Is there a gap in a chain of 3 species with biased exchange?

Each site of an infinite chain has the states |0⟩, |1⟩, |2⟩, and H = Σhᵢ, where hᵢ acts on 2 consecutive sites as P₁ + P₂ + P₃, with orthogonal projectors on
P₁: |01⟩ − 4|10⟩
P₂: |02⟩ − 3|20⟩
P₃: |12⟩ − 4|21⟩
Bound Δ, the infimum of the positive spectrum over all finite defects and domain walls between zero-energy states.

All bounds are rounded outwards (lower ones down, upper ones up). The percentage after “at least” comes from the printed bounds, and is rounded down.

The moves conserve the counts N(1) and N(2). Up to period 3, the repeating patterns on which no term acts are 0, 1 and 2.

Upper bounds. H maps a finite defect in such patterns only to other shapes and positions of it, and any positive level among these is at least Δ (z is the Bloch phase per step, tried at ±1). A search of hundreds of defects for low levels gave these examples:
- …000 1 000… only hops, in steps of 1. On it 17H = 17 − 4z − 4z⁻¹. At z = 1 this is 9/17.
- …000 2 000… only hops, in steps of 1. On it 10H = 10 − 3z − 3z⁻¹. At z = 1 this is 2/5.

On 3 sites, h₁+h₂ splits the strings on which it acts into connected classes:
001 010 100 (and 3 more with this spectrum): [[1,−4,0], [−4,17,−4], [0,−4,16]]/17, eigenvalues 0, 13/17, 21/17
002 020 200 (and 1 more with this spectrum): [[1,−3,0], [−3,10,−3], [0,−3,9]]/10, eigenvalues 0, 7/10, 13/10
012 021 102 120 201 210: [[20,−40,−40,0,0,0], [−40,177,0,0,−51,0], [−40,0,177,−51,0,0], [0,0,−51,163,0,−40], [0,−51,0,0,163,−40], [0,0,0,−40,−40,320]]/170, characteristic polynomial x(x − 2)(578x² − 1156x + 525)², eigenvalues 0, (34 − √106)/34 (×2), (34 + √106)/34 (×2), 2

Lower bounds. Let εₘ be the least nonzero level of m consecutive terms with open ends. Terms more than 1 apart commute, so their products are ≥ 0, and ‖h‖ ≤ 1. Squaring the block and adding its translates, as Knabe did, then gives Δ ≥ (mεₘ − 1)/(m − 1). A semidefinite program also finds a γ for which H² − γH splits into positive m-term pieces and positive distant products, so Δ ≥ γ.
m | largest matrix | εₘ ≥ | in the class of | Knabe | unknowns in the program | γ | seconds
2 | 6 | 0.6971 | 012 | 0.3942 | 3 | 0.399999 | 0.02
3 | 12 | 0.5736 | 0012 | 0.3604 | – | not run | <0.01
4 | 30 | 0.5131 | 00012 | 0.3508 | – | not run | 0.01
5 | 90 | 0.4794 | 000012 | 0.349 | – | not run | 0.04
6 | 210 | 0.4587 | 0000012 | 0.350 | – | not run | 0.2

A short certificate, checked exactly, is M = {h₁,h₂} + ΣᵢΣ_P aᵢ(P) Pᵢ ≥ 0, where h = ΣP:
projector | a₁, a₂ | 1 − Σa
P₁ | 1/3, 4/15 | 2/5
P₂ | 3/10, 3/10 | 2/5
P₃ | 1/4, 7/20 | 2/5
The anticommutators have total weight 1 at distance 1, as in H², and farther terms commute and have products ≥ 0. So the translates of M add up to at most H² − (2/5)H, and Δ ≥ 2/5. On each class of connected states on which a term acts, M is
001 010 100 (and 1 more with this spectrum): [[68,−332,240], [−332,1653,−1300], [240,−1300,1360]]/4335, eigenvalues 0, 0.0478, 0.663
002 020 200 (and 1 more with this spectrum): [[3,−12,9], [−12,48,−36], [9,−36,27]]/100, eigenvalues 0 (×2), 39/50
012 021 102 120 201 210: eigenvalues 0, 0.00771, 0.0141, 0.805, 0.817, …
112 121 211 (and 1 more with this spectrum): [[119,−556,320], [−556,2629,−1620], [320,−1620,1360]]/5780, eigenvalues 0, 0.0456, 0.665

The certificate meets the last defect's level, so Δ = 2/5 exactly. The level ε₆ exceeds Δ by at least 14%.